Error bounds on the spin population of C1 in [CH₂CHCHCH₂]⁻

C₄H₆⁻ is the planar all-trans zigzag CH₂–CH–CH–CH₂, numbered 1 to 4 in that order. Its chain bonds lie in the yz plane at ±30° to +y, with the even atoms towards +z, and all its angles are 120°. Its bonds, and their symmetric copies, are C1–C2 = 1.42, C2–C3 = 1.42 and C–H = 1.09 Å. Ĥ is the Coulomb Hamiltonian of 5 π electrons (26 more are frozen) in 4 orbitals: π₁² π₂² π₃¹ of Hartree–Fock (ROHF) in cc-pVDZ, and the virtual π combination closest to the STO-3G space. Its rounded integrals define a finite-basis problem, not the continuum one. Energies are in mEh, with totals counted from E(ROHF) = −154.843 Eh. The spin-averaged Fock levels are π₁ −214 (34% each on C2 and C3), π₂ −86 (38% each on C1 and C4), π₃ 194 (33% each on C1 and C4) and π₄ 579 (38% each on C2 and C3). Percentages are uncertified weights of orbitals on atoms and, below, of vectors in excitations i → a of the ROHF determinant (only the largest are listed).

ψ is the lowest of 10 ²Au states (in C₂h), and A is the spin population of C1, n↑ − n↓ on that atom for the largest S_z, averaged over its C₂h images. Operators are projected on these states. Atomic orbitals are the valence STO-3G functions, projected on the active orbitals and Löwdin-orthogonalized. Enclose ⟨A⟩ in ψ from the means E, a and standard deviations σ, Δ of Ĥ, A in trial states φ: Ritz vectors in the Hartree–Fock determinant's Krylov spaces. A sharp floor under the second level may be used. Bounds are rounded outwards. Widths are taken from the printed bounds; other table entries, intermediate steps and diagnostics use unrounded values.

As an exception, ratios quoted in the text come from the printed numbers. Bounds on sin θ and the margin after ± are rounded up, and the worst-case cos θ down.

The one-electron matrix of n↑ has the rounded eigenvalues 0 (×2), 0.5 (×2). Filling the unrounded ones from either end with 3 up spins and 2 down spins gives A₋ = −0.5 ≤ A ≤ A₊ = 1. The determinant's Δ² = 0.293² is 65% π₁ → π₃ and 35% π₂ → π₄, and its σ² = 134² is 29% π₁² → π₄², 26% π₁ π₂ → π₃ π₄ and 21% π₂ → π₄. The second ²Au level (81% π₁ → π₃), rounded down, is β = 219. A verified Cholesky factorization of Ĥ − β plus a rank-one term proves that only ψ lies below it (this step needs the whole matrix, and is not timed below).

Write ψ = φ cos θ + χ sin θ, with χ ⊥ φ. Any admixture of levels above β adds to the spread of φ's energy, so (Temple, Eckart) tan θ ≤ σ/(β − E), which for Krylov 2 is 27.38/(219 + 21.9): at worst, sin θ = 0.1130 and cos θ = 0.9935. If B ⪰ 0 has mean b in φ, Cauchy–Schwarz gives ⟨B⟩ ≥ ⟨ψ|B|φ⟩²/b ≥ (b cos θ − Δ sin θ)²/b for a positive bracket (Weinhold). Here a = 0.359 and Δ = 0.2984. For B = A + 0.5 the bracket is 0.859×0.9935 − 0.2984×0.1130 = 0.820, so ⟨A⟩ ≥ −0.5 + 0.820²/0.859 ≈ 0.28. For B = 1 − A the bracket is 0.641×0.9935 − 0.2984×0.1130 = 0.603, so ⟨A⟩ ≤ 1 − 0.603²/0.641 ≈ 0.44. Without Δ, the bound a ± (A₊ − A₋) sin θ = 0.359 ± 0.170 is 2.1 times as wide.

The same steps for each trial state, with the milliseconds taken to find it, give:
φ | dimension | ms | E | σ | a | Δ | sin θ ≤ | lower | upper
ROHF | 1 | <0.1 | 0.0 | 134 | 0.333 | 0.293 | 0.521 | −0.13 | 0.74
Krylov 2 | 2 | 0.2 | −21.9 | 27.4 | 0.359 | 0.298 | 0.113 | 0.28 | 0.44
Krylov 4 | 4 | 0.4 | −23.3 | 5.12 | 0.388 | 0.291 | 0.0212 | 0.375 | 0.401

The ROHF value, 0.3329, is first excluded by Krylov 4, and that proves that correlation in this space raises ⟨A⟩ by 0.042 to 0.069. ⟨A⟩ is positive, as Krylov 2 is the first to prove. The width at Krylov 4 is 44% of 0.0594, the distance from ROHF's 0.3329 to the uncertified true 0.3923.

Diagonalization (uncertified) gives E₀ = −23.33 and ⟨A⟩ = 0.3923, and locates the slack. For some of the trial states, the table compares the bound on sin θ that an exact E₀ would allow with the true value, and then shows what the error χ is made of and how much it changes ⟨A⟩:
φ | E − E₀ | Eckart's √((E − E₀)/(β − E₀)) | true sin θ | χ | cosine of χ and (A − a)φ | linear term, sin 2θ ⟨χ, Aφ⟩ | ⟨A⟩ − a
Krylov 2 | 1.4 | 0.077 | 0.063 | 93% singles | 0.92 | 0.034 | 0.034
Krylov 4 | 0.051 | 0.015 | 0.012 | 67% singles | 0.66 | 0.0045 | 0.0045

At Krylov 4, the bound on sin θ is 1.8 times the truth: it allows for an error only 242 above E₀, while the root-mean-square excitation is 434.

With Krylov 4's sin θ ≤ 0.0212, other observables are bounded too:
observable | range | ROHF | a | Δ | lower | upper
C1–C4 spin correlation, the scalar product of the π spins on the two atoms | [−0.75, 0.25] | 0.038 | 0.058 | 0.138 | 0.051 | 0.064
quadrupole moment Θ_xx, ½Σq(3x² − r²) over all charges q, about the centre of nuclear charge (in ea₀²) | [−6.5, 10.7] | 1.85 | 1.51 | 3.65 | 1.35 | 1.68

Varying C2–C3, with new orbitals, Krylov 4 gives:
C2–C3 | β − E | σ | sin θ ≤ | range | a | Δ | lower | upper
1.20 Å | 278 | 5.36 | 0.0193 | [−0.5, 1] | 0.417 | 0.257 | 0.406 | 0.427
1.42 Å | 242 | 5.12 | 0.0212 | [−0.5, 1] | 0.388 | 0.291 | 0.375 | 0.401
1.60 Å | 223 | 4.85 | 0.0218 | [−0.5, 1] | 0.365 | 0.310 | 0.350 | 0.379
1.70 Å | 216 | 4.71 | 0.0219 | [−0.5, 1] | 0.352 | 0.318 | 0.338 | 0.367